Critical couplings of the Woods–Saxon well of radius 6, from Birman–Schwinger traces

In the continuum in three dimensions, H = −∇² − g v(r) (ħ = 1, mass ½), with v(r) = 1/(1 + e^(r − 6)). Bound states with ℓ = 0 appear at couplings g₁ < g₂ < …. Bound the first two from the sums Tₙ = Σⱼ gⱼ⁻ⁿ, then repeat for ℓ = 1 and for ℓ = 2.

Bounds are rounded outwards (lower ones down, upper ones up). Percentages come from the printed numbers.

At zero energy the radial function is f, with f″ + 2f′/r = −g v f and f(0) = 1. It decays when the Jost function D(g) = f(∞) vanishes. Expanding f = Σ(−g)ⁿfₙ gives f₀ = 1 and fₙ₊₁(r) = ∫₀^r s v(s) [1 − s/r] fₙ(s) ds, and these nested integrals were enclosed with piecewise Taylor polynomials in 0.5 s. With D = Σ(−g)ⁿdₙ:

d₁ = ∫ r v dr ≈ 19.64246
d₂ ≈ 74.23685, d₃ ≈ 118.1825, d₄ ≈ 103.7094, d₅ ≈ 57.67589

Decimals are shown rounded, and later steps use unrounded values. D is the determinant Π(1 − g/gⱼ) of a positive kernel, so T₁ = d₁, T₂ = d₁T₁ − 2d₂, and so on by Newton's identities:

T₂ ≈ 385.8261 − 148.4737 ≈ 237.3524
T₃ ≈ 4662.184 − 1458.194 + 354.5476 ≈ 3558.538
T₄ ≈ 69898.43 − 17620.30 + 2321.396 − 414.8378 ≈ 54184.69
T₅ ≈ 826447.9

Positivity means Tₙ^(−1/n) < g₁ < Tₙ₋₁/Tₙ. By Bonferroni's inequalities, the first zero of D cut off at order n is a lower bound for odd n and an upper one for even n. A validated node count gives 0.065548053 < g₁ < 0.065548054, and brackets give each printed bound's relative error, from the middle of that interval.

n | Tₙ^(−1/n) | Tₙ₋₁/Tₙ | zero at order n
1 | 0.0509 (22%) | none | 0.0509 (22%)
2 | 0.06490 (0.99%) | 0.0828 (26%) | 0.0688 (5.0%)
3 | 0.065500 (0.073%) | 0.0667 (1.8%) | 0.06538 (0.26%)
4 | 0.0655436 (0.0068%) | 0.06568 (0.20%) | 0.0655541 (0.0092%)
5 | 0.06554761 (0.00068%) | 0.065564 (0.024%) | 0.06554790 (0.00023%)

Four traces also define a 2×2 Ritz problem, (T₁ − gT₂)(T₃ − gT₄) = (T₂ − gT₃)², or g² − 1.111387g + 0.06860906 = 0. Its roots G₁ ≈ 0.0656055 and G₂ ≈ 1.0458 give g₁ ≤ 0.065606, 2.3 times closer than T₃/T₄, and g₂ ≤ 1.046. Taking G₂⁻⁴ ≈ 0.836 out of T₄ raises that trace's bound from 0.06554368 to g₁ ≥ 0.06554393, which removes 5.7% of its error. Taking G₁⁻² ≈ 232.34 out of T₂ gives g₂ ≥ 0.446, which is 14% below the node count's g₂ ≈ 0.51611.

For ℓ = 1, the kernel is [1 − (s/r)³]/3:
d₁ = ∫ r v dr/3 ≈ 6.547486
d₂ ≈ 14.31031, d₃ ≈ 15.71464, d₄ ≈ 10.40090
T₂ ≈ 42.86957 − 28.62062 ≈ 14.24895
T₃ ≈ 93.294776 − 93.696551 + 47.143927 ≈ 46.74215
T₄ ≈ 306.0436 − 203.9069 + 102.8914 − 41.60359 ≈ 163.4245
Then g² − 2.809440g + 0.7163570 = 0, so 0.27969 ≤ g₁ ≤ 0.2837 and, from T₂, 0.741 ≤ g₂ ≤ 2.53.

For ℓ = 2, the kernel is [1 − (s/r)⁵]/5:
d₁ = ∫ r v dr/5 ≈ 3.928491
d₂ ≈ 5.997988, d₃ ≈ 4.993807, d₄ ≈ 2.638149
T₂ ≈ 15.433044 − 11.995975 ≈ 3.437069
T₃ ≈ 13.502496 − 23.563043 + 14.981422 ≈ 4.920875
T₄ ≈ 19.3316152 − 20.6154977 + 19.6181291 − 10.5525948 ≈ 7.781652
Then g² − 5.395664g + 2.970362 = 0, so 0.5987 ≤ g₁ ≤ 0.623 and, from T₃, 1.09 ≤ g₂ ≤ 4.78.

In these two cases node counts give g₁ ≈ 0.28023 and 0.60294, and g₂ ≈ 0.95879 and 1.5066, so g₂/g₁ goes from 7.87 to 3.42 and 2.50. Bargmann's 1/T₁ now falls short of g₁ by 45% and 58%, and T₂^(−1/2) by 5.5% and 11%. These intervals don't order the second ℓ = 0 level and the first ℓ = 2 level, which the node count puts at g ≈ 0.51611 and 0.60294.